Which occupied and virtual blocks of T1 and T2 matter: 8 electrons in 7 orbitals of the molecule N=[SiH]N with its H4–N1–Si–N3 dihedral at 100°

The molecule H₄N₂Si (SMILES N=[SiH]N, with its heavy atoms numbered from the left), turned about its N1–Si bond so that the dihedral H4–N1–Si–N3 is 100° (from 171°). Bond lengths in Å: N1–Si 1.61; Si–N3 1.70. We keep 8 electrons in 7 localized RHF/cc-pVDZ orbitals, and freeze the other 24. Filled in the mean field: 1 = σ(Si–N3), 2 = σ(N1–Si), 3 = p(N3), 4 = π(N1–Si). Empty: 5 = π*(N1–Si), 6 = σ*(Si–N3), 7 = σ*(N1–Si).

H = Σ h_pq E_pq + ½ Σ (pq|rs)(E_pq E_rs − δ_qr E_ps), where E_pq = a_p†a_q + b_p†b_q, and a and b annihilate up and down electrons. Our bounds are for this finite model, defined by these rounded integrals, with h_pq = h_qp, (pq|rs) = (qp|rs) = (rs|pq) and all others zero. Repulsion integrals under 15 were replaced by their mean field. All energies are in millihartree.
h11 = −3555, h22 = −3419, h33 = −2921, h44 = −2776, h55 = −2368, h66 = −2402, h77 = −2411, h12 = −49, h13 = 109, h14 = 52, h15 = −15, h16 = 205, h17 = 14, h23 = −10, h24 = 78, h25 = 22, h26 = −79, h27 = −223, h34 = −17, h35 = −117, h36 = −54, h37 = −22, h45 = −86, h46 = −37, h47 = −91, h56 = −5, h57 = 45, h67 = 155
(11|11) = 732, (11|22) = 263, (11|33) = 547, (11|44) = 234, (11|55) = 334, (11|66) = 476, (11|77) = 310, (22|22) = 696, (22|33) = 215, (22|44) = 527, (22|55) = 361, (22|66) = 341, (22|77) = 538, (33|33) = 601, (33|44) = 199, (33|55) = 295, (33|66) = 382, (33|77) = 253, (44|44) = 555, (44|55) = 323, (44|66) = 302, (44|77) = 444, (55|55) = 352, (55|66) = 334, (55|77) = 351, (66|66) = 402, (66|77) = 346, (77|77) = 477
(13|13) = 61, (16|16) = 93, (24|24) = 66, (25|25) = 17, (27|27) = 113, (35|35) = 45, (36|36) = 18, (45|45) = 40, (46|46) = 30, (47|47) = 28, (56|56) = 22, (57|57) = 32, (67|67) = 33
(11|15) = 15, (11|16) = −112, (11|17) = 34, (11|24) = −27, (11|26) = 20, (11|27) = −30, (11|35) = 62, (11|36) = 19, (11|45) = −23, (11|46) = −35, (11|47) = 27, (11|57) = 16, (11|67) = −54, (22|16) = 34, (22|17) = −28, (22|25) = −22, (22|27) = 115, (22|35) = −30, (22|45) = 48, (22|46) = 46, (22|57) = −26, (33|13) = −35, (33|16) = −104, (33|17) = 27, (33|24) = −20, (33|27) = −20, (33|35) = 102, (33|36) = 17, (33|37) = 22, (33|45) = −21, (33|46) = −27, (33|47) = 19, (33|67) = −38, (44|16) = 24, (44|17) = −23, (44|24) = 15, (44|26) = 19, (44|27) = 104, (44|35) = −24, (44|45) = 79, (44|46) = 69, (44|56) = 19, (44|57) = −27, (66|16) = −35, (66|35) = 17, (66|67) = −21, (77|16) = 26, (77|17) = −22, (77|24) = −15, (77|25) = −18, (77|27) = 78, (77|35) = −22, (77|45) = 32, (77|46) = 28
(13|56) = −23, (16|17) = −22, (16|35) = −48, (24|57) = 19, (24|67) = 24, (27|45) = 45, (27|46) = 42, (27|47) = −15, (27|57) = −16, (45|46) = 28

We want the energy E of the lowest singlet to within 0.7, using only some blocks of the three-index conditions. A block takes each factor from one class of the mean field's orbitals: occupied (o), {1,2,3,4}; virtual (v), {5,6,7}. The variational 2-RDM (two-electron reduced density matrix) lower bound, or bootstrap, is a semidefinite program. Its unknowns are the one- and two-body moments (expectation values), and it minimizes ⟨H⟩ under conditions that the true state meets. The moments that it finds, the minimizer, need not be those of any state. They can be taken real, and averaged over spin rotations. We start with the sum rules ⟨N⟩ = 8, ⟨E_pq N⟩ = 8⟨E_pq⟩ and ⟨S²⟩ = 0, and with ⟨O†O⟩ ≥ 0 for every O that removes two electrons (the P condition), adds two (Q) or moves one (G). At each step we try further conditions, shortlist them, and from that list keep the cheapest that meets the target, or else the cheapest that gains at least nine tenths as much as the best. A new block can be a matrix of its own, or share one with other blocks, which adds the entries between them. If it joins the last matrix that we kept, we count only the rise in cost.

For orbital 1, say, α1 = a1†a1, β1 = b1†b1, α1′ = 1 − α1, n1 = E11, m1 = 2 − n1, S1 is its spin, and z1 projects on zero occupation. A configuration lists the number of electrons in each orbital. The upper bound comes from a truncated configuration-interaction (CI) trial state, here CISDT (up to three electrons moved from 2222000), at −15107.32. Its main configurations, with their weights rounded down, are 2222000 96.9%, 2121101 0.43%, 1212110 0.42%, 2221100 0.35%, 2220200 0.32%, 2022002 0.28%. We build several such states with the help of full CI, which is affordable here, and pick one with a small error. Full CI also guides the search, by showing how much is left to gain. Numbers are computed in floating point unless they are called proved. Proved bounds are rounded outwards. Unproved energies and gains can be off by 1 in their last digit, as we round them so that they add up. Working uses the printed numbers, an expectation value given without working uses the unrounded moments, and a 0 may be a small number rounded.

Step 1. P, Q and G give −15112.27, which leaves a gap of 4.95. We show a few of the moments, rounded, in units of 10⁻⁴. We mostly pick ones that differ a lot from the trial state's, or that a test below depends on.
moment | meaning | trial state | minimizer
m1n7 | holes in σ(Si–N3) times electrons in σ*(N1–Si) | 7 | 165
m2n7 | holes in σ(N1–Si) times electrons in σ*(N1–Si) | 190 | 238
m4n7 | holes in π(N1–Si) times electrons in σ*(N1–Si) | 95 | 174
n6n7 | electrons in σ*(Si–N3) times electrons in σ*(N1–Si) | 27 | 197
E61² | a pair from σ(Si–N3) to σ*(Si–N3) | −905 | −1126
E72² | a pair from σ(N1–Si) to σ*(N1–Si) | −1057 | −1222
E65m2 | an electron from π*(N1–Si) to σ*(Si–N3), times holes in σ(N1–Si) | 33 | −50
Against the trial state, the minimizer changes the terms of H that move no electrons by +7.0. Among the others, it saves most on moving a pair from σ(Si–N3) to σ*(Si–N3) (−2.1), then a pair from σ(N1–Si) to σ*(N1–Si) (−1.9), then two electrons from σ(N1–Si) and π(N1–Si) to σ*(Si–N3) and σ*(N1–Si) (−1.2).
With K = n5 + n6 + n7 electrons excited, ⟨K(K − 1)⟩/⟨K⟩ would be 1 for double excitations alone. It is 0.93 in the trial state and 2.03 in the minimizer, whose excitations come in larger bunches.

To find the numbered tests, we scan thousands of simple three-index inequalities at the minimizer, and pick a few that it breaks, favouring short ones with a large estimated gain.

Erdahl's T1 condition is ⟨O†O + OO†⟩ ≥ 0 for any sum O of products of three annihilators. The three-body terms cancel.
(1) This tests the spins and occupations of σ(N1–Si), π(N1–Si) and σ*(N1–Si) with the T1 operators u = a2a4b7 and v = b2a4a7, writing (u,v) for ⟨u†v + vu†⟩.
(u,u) = ⟨α2α4β7 + α2′α4′β7′⟩ = ⟨½ n7 + ¼ m2m4 − ¼ m2n7 − ¼ m4n7 + ⅓ S2·S4 − ⅓ S2·S7 − ⅓ S4·S7⟩ = ½(181) + ¼(80) − ¼(238) − ¼(174) + ⅓(−1) − ⅓(−50) − ⅓(−1) ≈ 24.2
(v,v) = ⟨β2α4α7 + β2′α4′α7′⟩ = ⟨½ n7 + ¼ m2m4 − ¼ m2n7 − ¼ m4n7 − ⅓ S2·S4 − ⅓ S2·S7 + ⅓ S4·S7⟩ = ½(181) + ¼(80) − ¼(238) − ¼(174) − ⅓(−1) − ⅓(−50) + ⅓(−1) ≈ 24.2
(u,v) = ⟨−a2†b7†b2a7⟩ = ⟨⅔ S2·S7⟩ = ⅔(−50) ≈ −33
For O = u + v, (O,O) = 24.2 + 24.2 + 2(−33) = −17.6, which is impossible. The trial state gives 5.1.

T2 is like T1, but for products of a creator followed by two annihilators.
(2) This tests the amplitude for moving an electron from π*(N1–Si) to σ*(Si–N3) with the T2 operators u = a6†a2a7, v = a5†a2a7 and w = b2†a2b4.
(u,u) = ⟨α2α6′α7 + α2′α6α7′⟩ = ⟨½ n7 + ¼ m2n6 − ¼ m2n7 − ¼ n6n7 − ⅓ S2·S6 + ⅓ S2·S7 − ⅓ S6·S7⟩ = ½(181) + ¼(124) − ¼(238) − ¼(197) − ⅓(−6) + ⅓(−50) − ⅓(10) = −5.25, which is already impossible
(v,v) = ⟨α2α5′α7 + α2′α5α7′⟩ = ⟨½ n7 + ¼ m2n5 − ¼ m2n7 − ¼ n5n7 − ⅓ S2·S5 + ⅓ S2·S7 − ⅓ S5·S7⟩ = ½(181) + ¼(160) − ¼(238) − ¼(188) − ⅓(−3) + ⅓(−50) − ⅓(0) ≈ 8.3
(w,w) = ⟨α2β2′β4 + α2′β2β4′⟩ = ⟨½ m2 − z2 − ⅔ S2·S4⟩ = ½(154) − 44 − ⅔(−1) ≈ 34
(u,v) = ⟨a6†a5α2′ − a6†a5α7⟩ = ⟨⅙ E65m2 − ⅙ E65n7 + ⅙ E62E25 + ⅙ E75E67⟩ = ⅙(−50) − ⅙(−4) + ⅙(−31) + ⅙(6) ≈ −11.8
(u,w) = ⟨a7†b2†b4a6⟩ = ⟨⅓ E24E76 + ⅙ E74E26⟩ = ⅓(−26) + ⅙(−13) ≈ −10.8
(v,w) = ⟨a7†b2†b4a5⟩ = ⟨⅓ E24E75 + ⅙ E74E25⟩ = ⅓(−36) + ⅙(−40) ≈ −18.7
For O = 3u + 2v + w, (O,O) = 9(−5.25) + 4(8.3) + 34 + 12(−11.8) + 6(−10.8) + 4(−18.7) ≈ −261, which is impossible. The trial state gives 75.

A condition's cost is its number of Lagrange multipliers: one for an equation or inequality, and r(r + 1)/2 for each spin block with r rows, which makes 3724 for P, Q and G. Its least eigenvalue is that of its matrix at the current minimizer, in the moments' units, with a row for each distinct product of operators. Its gain is the rise in the bound when we add it and solve again.
condition | cost | least eigenvalue | gain
T1 on ooo | 220 | 9728 | 0.00
T1 on oov | 1347 | −19 | 0.94
T1 on ovv | 744 | −14 | 0.15
T1 on vvv | 37 | 9704 | 0.00
T2 on o†oo | 2380 | −3.8 | 0.00
T2 on o†ov | 5832 | −21 | 0.46
T2 on o†vv | 744 | 9695 | 0.00
T2 on v†oo | 1347 | 9712 | 0.00
T2 on v†ov | 3294 | −26 | 0.90
T2 on v†vv | 423 | −10 | 0.01
We keep T1 on oov, and the gap falls to 4.01.

Step 2.
moment | meaning | trial state | minimizer
m1n7 | holes in σ(Si–N3) times electrons in σ*(N1–Si) | 7 | 157
m4n5 | holes in π(N1–Si) times electrons in π*(N1–Si) | 252 | 367
n5n7 | electrons in π*(N1–Si) times electrons in σ*(N1–Si) | 49 | 192
n6n7 | electrons in σ*(Si–N3) times electrons in σ*(N1–Si) | 27 | 154
E72² | a pair from σ(N1–Si) to σ*(N1–Si) | −1057 | −1210
⟨K(K − 1)⟩/⟨K⟩ is 1.99, against 0.93 in the trial state.

(3) This tests the amplitude for moving two electrons from π(N1–Si) and π*(N1–Si) to σ(N1–Si) and σ*(N1–Si) with the T2 operators u = a5†a2a7, v = a6†a2a7 and w = b2†a2b4.
(u,u) = ⟨α2α5′α7 + α2′α5α7′⟩ = ⟨½ n7 + ¼ m2n5 − ¼ m2n7 − ¼ n5n7 − ⅓ S2·S5 + ⅓ S2·S7 − ⅓ S5·S7⟩ = 6
(v,v) = ⟨α2α6′α7 + α2′α6α7′⟩ = ⟨½ n7 + ¼ m2n6 − ¼ m2n7 − ¼ n6n7 − ⅓ S2·S6 + ⅓ S2·S7 − ⅓ S6·S7⟩ = 3
(w,w) = ⟨α2β2′β4 + α2′β2β4′⟩ = ⟨½ m2 − z2 − ⅔ S2·S4⟩ = 32
(u,v) = ⟨a6†a5α2′ − a6†a5α7⟩ = ⟨⅙ E65m2 − ⅙ E65n7 + ⅙ E62E25 + ⅙ E75E67⟩ = −4
(u,w) = ⟨a7†b2†b4a5⟩ = ⟨⅓ E24E75 + ⅙ E74E25⟩ = −18
(v,w) = ⟨a7†b2†b4a6⟩ = ⟨⅓ E24E76 + ⅙ E74E26⟩ = −8
For O = 4u + 3v + 2w, (O,O) = 16(6) + 9(3) + 4(32) + 24(−4) + 16(−18) + 12(−8) = −229, which is impossible. The trial state gives 139.

(4) This tests the amplitude for moving two electrons from σ(Si–N3) and p(N3) to π*(N1–Si) and σ*(Si–N3) with the T1 operators u = a4a5a6, v = a2a5a6 and w = a1a3a4.
(u,u) = ⟨α4α5α6 + α4′α5′α6′⟩ = ⟨½ m4 − ¼ m4n5 − ¼ m4n6 + ¼ n5n6 + ⅓ S4·S5 + ⅓ S4·S6 + ⅓ S5·S6⟩ = 3
(v,v) = ⟨α2α5α6 + α2′α5′α6′⟩ = ⟨½ m2 − ¼ m2n5 − ¼ m2n6 + ¼ n5n6 + ⅓ S2·S5 + ⅓ S2·S6 + ⅓ S5·S6⟩ = 48
(w,w) = ⟨α1α3α4 + α1′α3′α4′⟩ = ⟨1 − ½ m1 − ½ m3 − ½ m4 + ¼ m1m3 + ¼ m1m4 + ¼ m3m4 + ⅓ S1·S3 + ⅓ S1·S4 + ⅓ S3·S4⟩ = 9795
(u,v) = ⟨−a4†a2 + a4†a2α5 + a4†a2α6⟩ = ⟨−½ E42 + ⅙ E42n5 + ⅙ E42n6 − ⅙ E52E45 − ⅙ E62E46⟩ = −9
(u,w) = ⟨a5†a6†a3a1⟩ = ⟨⅙ E51E63 − ⅙ E61E53⟩ = −331
(v,w) = 0
For O = 20u + 3v + w, (O,O) = 400(3) + 9(48) + 9795 + 120(−9) + 40(−331) + 6(0) = −2893, which is impossible. The trial state gives 3499.

From here on we list a block on its own only if its least eigenvalue is negative, and among the six lowest for single blocks. We try only a few shared matrices: up to five that add a block to the last matrix that we kept and, from step 3, up to two that pair new blocks of the other type, T1 or T2. Where there are more to choose from, we compare their least eigenvalues, and favour low ones. We solve with 12 conditions, and list 6.
condition | cost | least eigenvalue | gain
T1 on ovv | 744 | −5.8 | 0.03
T2 on o†ov | 5832 | −11 | 0.22
T2 on v†ov | 3294 | −12 | 0.25
T1 on oov and ooo in one matrix | 1252 | −5.0 | 0.14
T1 on oov and ovv in one matrix | 2688 | −20 | 0.69
T1 on oov and vvv in one matrix | 439 | −11 | 0.28
We keep T1 on oov and ovv in one matrix, and the gap falls to 3.32.

Step 3. The unit is now 10⁻⁵.
moment | meaning | trial state | minimizer
z2 | σ(N1–Si) empty | 301 | 398
m1n7 | holes in σ(Si–N3) times electrons in σ*(N1–Si) | 69 | 1153
m3n7 | holes in p(N3) times electrons in σ*(N1–Si) | 13 | 1044
E72² | a pair from σ(N1–Si) to σ*(N1–Si) | −10572 | −11853
E72E25 | electrons from σ(N1–Si) to σ*(N1–Si) and from π*(N1–Si) to σ(N1–Si) | 6 | 38
⟨K(K − 1)⟩/⟨K⟩ is 1.89, against 0.93 in the trial state.

(5) This tests the amplitude for moving an electron from π*(N1–Si) to σ*(N1–Si) with the T2 operators u = b2†a2a7 and v = b2†a2a5.
(u,u) = ⟨α2β2′α7 + α2′β2α7′⟩ = ⟨½ m2 − z2 + ⅔ S2·S7⟩ = ½(1465) − 398 + ⅔(−512) ≈ −6.8, which is already impossible
(v,v) = ⟨α2β2′α5 + α2′β2α5′⟩ = ⟨½ m2 − z2 + ⅔ S2·S5⟩ = ½(1465) − 398 + ⅔(24) = 350.5
(u,v) = ⟨−a7†a5α2′ + a7†a5β2′⟩ = ⟨⅙ E75m2 − ⅓ E72E25⟩ = ⅙(−114) − ⅓(38) ≈ −32
For O = 10u + v, (O,O) = 100(−6.8) + 350.5 + 20(−32) = −969.5, which is impossible. The trial state gives 1362.

We solve with 12 conditions, and list 6.
condition | cost | least eigenvalue | gain
T2 on o†ov | 5832 | −41 | 0.08
T2 on v†ov | 3294 | −66 | 0.11
T1 on oov, ovv and ooo in one matrix | 2020 | −166 | 0.99
T1 on oov, ovv and vvv in one matrix | 739 | −92 | 0.28
T2 on o†ov and v†oo in one matrix | 12651 | −316 | 0.76
T2 on o†vv and v†ov in one matrix | 7062 | −190 | 0.39
We keep T1 on oov, ovv and ooo in one matrix, and the gap falls to 2.33.

Step 4. The unit is now 10⁻⁴.
moment | meaning | trial state | minimizer
n5 | electrons in π*(N1–Si) | 271 | 330
m2m3 | holes in σ(N1–Si) times holes in p(N3) | 1 | 64
m3n7 | holes in p(N3) times electrons in σ*(N1–Si) | 1 | 77
E61² | a pair from σ(Si–N3) to σ*(Si–N3) | −905 | −1017
E72² | a pair from σ(N1–Si) to σ*(N1–Si) | −1057 | −1178
Against the trial state, the minimizer changes the terms of H that move no electrons by +4.18. Among the others, it saves most on moving a pair from σ(N1–Si) to σ*(N1–Si) (−1.36), then a pair from σ(Si–N3) to σ*(Si–N3) (−1.04), then a pair from p(N3) to π*(N1–Si) (−0.81).
⟨K(K − 1)⟩/⟨K⟩ is 1.58, against 0.93 in the trial state.

We solve with 10 conditions, and list 5.
condition | cost | least eigenvalue | gain
T2 on o†ov | 5832 | −0.77 | 0.00
T2 on v†ov | 3294 | −3.4 | 0.03
T1 on oov, ovv, ooo and vvv in one matrix | 903 | −5.5 | 0.23
T2 on o†ov and v†oo in one matrix | 12651 | −15 | 0.23
T2 on o†vv and v†ov in one matrix | 7062 | −5.3 | 0.09
We keep T1 on oov, ovv, ooo and vvv in one matrix, and the gap falls to 2.10.

Step 5.
moment | meaning | trial state | minimizer
n5 | electrons in π*(N1–Si) | 271 | 331
m2m3 | holes in σ(N1–Si) times holes in p(N3) | 1 | 57
m3n7 | holes in p(N3) times electrons in σ*(N1–Si) | 1 | 70
E61² | a pair from σ(Si–N3) to σ*(Si–N3) | −905 | −1006
E72² | a pair from σ(N1–Si) to σ*(N1–Si) | −1057 | −1162
⟨K(K − 1)⟩/⟨K⟩ is 1.52, against 0.93 in the trial state.

We solve with 8 conditions, and list 4.
condition | cost | least eigenvalue | gain
T2 on o†ov | 5832 | −0.63 | 0.01
T2 on v†ov | 3294 | −2.9 | 0.03
T2 on o†ov and v†oo in one matrix | 12651 | −13 | 0.19
T2 on o†vv and v†ov in one matrix | 7062 | −4.4 | 0.06
We keep T2 on o†ov and v†oo in one matrix, and the gap falls to 1.91.

Step 6.
moment | meaning | trial state | minimizer
m4 | holes in π(N1–Si) | 226 | 268
n5 | electrons in π*(N1–Si) | 271 | 335
m3n7 | holes in p(N3) times electrons in σ*(N1–Si) | 1 | 44
E53² | a pair from p(N3) to π*(N1–Si) | −867 | −1017
E72² | a pair from σ(N1–Si) to σ*(N1–Si) | −1057 | −1146
⟨K(K − 1)⟩/⟨K⟩ is 1.32, against 0.93 in the trial state.

We solve with 8 conditions, and list 5.
condition | cost | least eigenvalue | gain
T2 on v†ov | 3294 | −1.1 | 0.01
T2 on o†ov, v†oo and o†oo in one matrix | 13180 | −9.5 | 0.46
T2 on o†ov, v†oo and o†vv in one matrix | 6720 | −5.6 | 0.18
T2 on o†ov, v†oo and v†ov in one matrix | 16038 | −7.2 | 0.33
T2 on o†ov, v†oo and v†vv in one matrix | 4905 | −5.1 | 0.36
We keep T2 on o†ov, v†oo and o†oo in one matrix, and the gap falls to 1.45.

Step 7.
moment | meaning | trial state | minimizer
m4 | holes in π(N1–Si) | 226 | 259
n5 | electrons in π*(N1–Si) | 271 | 320
m4n5 | holes in π(N1–Si) times electrons in π*(N1–Si) | 252 | 307
E72² | a pair from σ(N1–Si) to σ*(N1–Si) | −1057 | −1141
E61E53 | electrons from σ(Si–N3) to σ*(Si–N3) and from p(N3) to π*(N1–Si) | 1279 | 1329
Against the trial state, the minimizer changes the terms of H that move no electrons by +3.82. Among the others, it saves most on moving a pair from σ(N1–Si) to σ*(N1–Si) (−0.95), then two electrons from σ(Si–N3) and p(N3) to π*(N1–Si) and σ*(Si–N3) (−0.48), then a pair from π(N1–Si) to π*(N1–Si) (−0.46).
⟨K(K − 1)⟩/⟨K⟩ is 1.14, against 0.93 in the trial state.

We solve with 6 conditions, and list 3.
condition | cost | least eigenvalue | gain
T2 on o†ov, v†oo, o†oo and o†vv in one matrix | 9312 | −3.2 | 0.18
T2 on o†ov, v†oo, o†oo and v†ov in one matrix | 21510 | −4.4 | 0.33
T2 on o†ov, v†oo, o†oo and v†vv in one matrix | 6849 | −2.5 | 0.37
We keep T2 on o†ov, v†oo, o†oo and v†vv in one matrix, and the gap falls to 1.08.

We stop here, at our limit of seven steps.

T2′ extends T2 by letting each of its two squares add its own single annihilators, on any of the same orbitals, to O.
These seven additions cost 39638, and fall short of the target. Leaving out each matrix in turn would lose 0.09 and 1.02. For comparison, P, Q and G would leave 2.10 with all of T1 at a cost of 6958, or 0.46 with all of T2′ at a cost of 74781.

For the conditions that we kept, the Lagrange multipliers write H as a constant plus terms with nonnegative expectation values (a sum-of-squares certificate, too long to print). Rounding them and the trial state, checking in exact arithmetic and rounding the result outwards proves −15108.41 ≤ E ≤ −15107.31.
Evaluating the certificate in the trial state shows where the remaining gap is, rounded so as to add up: 0.01 in P, 0.12 in Q, 0.36 in G, 0.07 in T1 on oov, ovv, ooo and vvv in one matrix and 0.52 in T2 on o†ov, v†oo, o†oo and v†vv in one matrix. Full CI gives −15107.71, so 0.39 of the gap is the trial state's own error.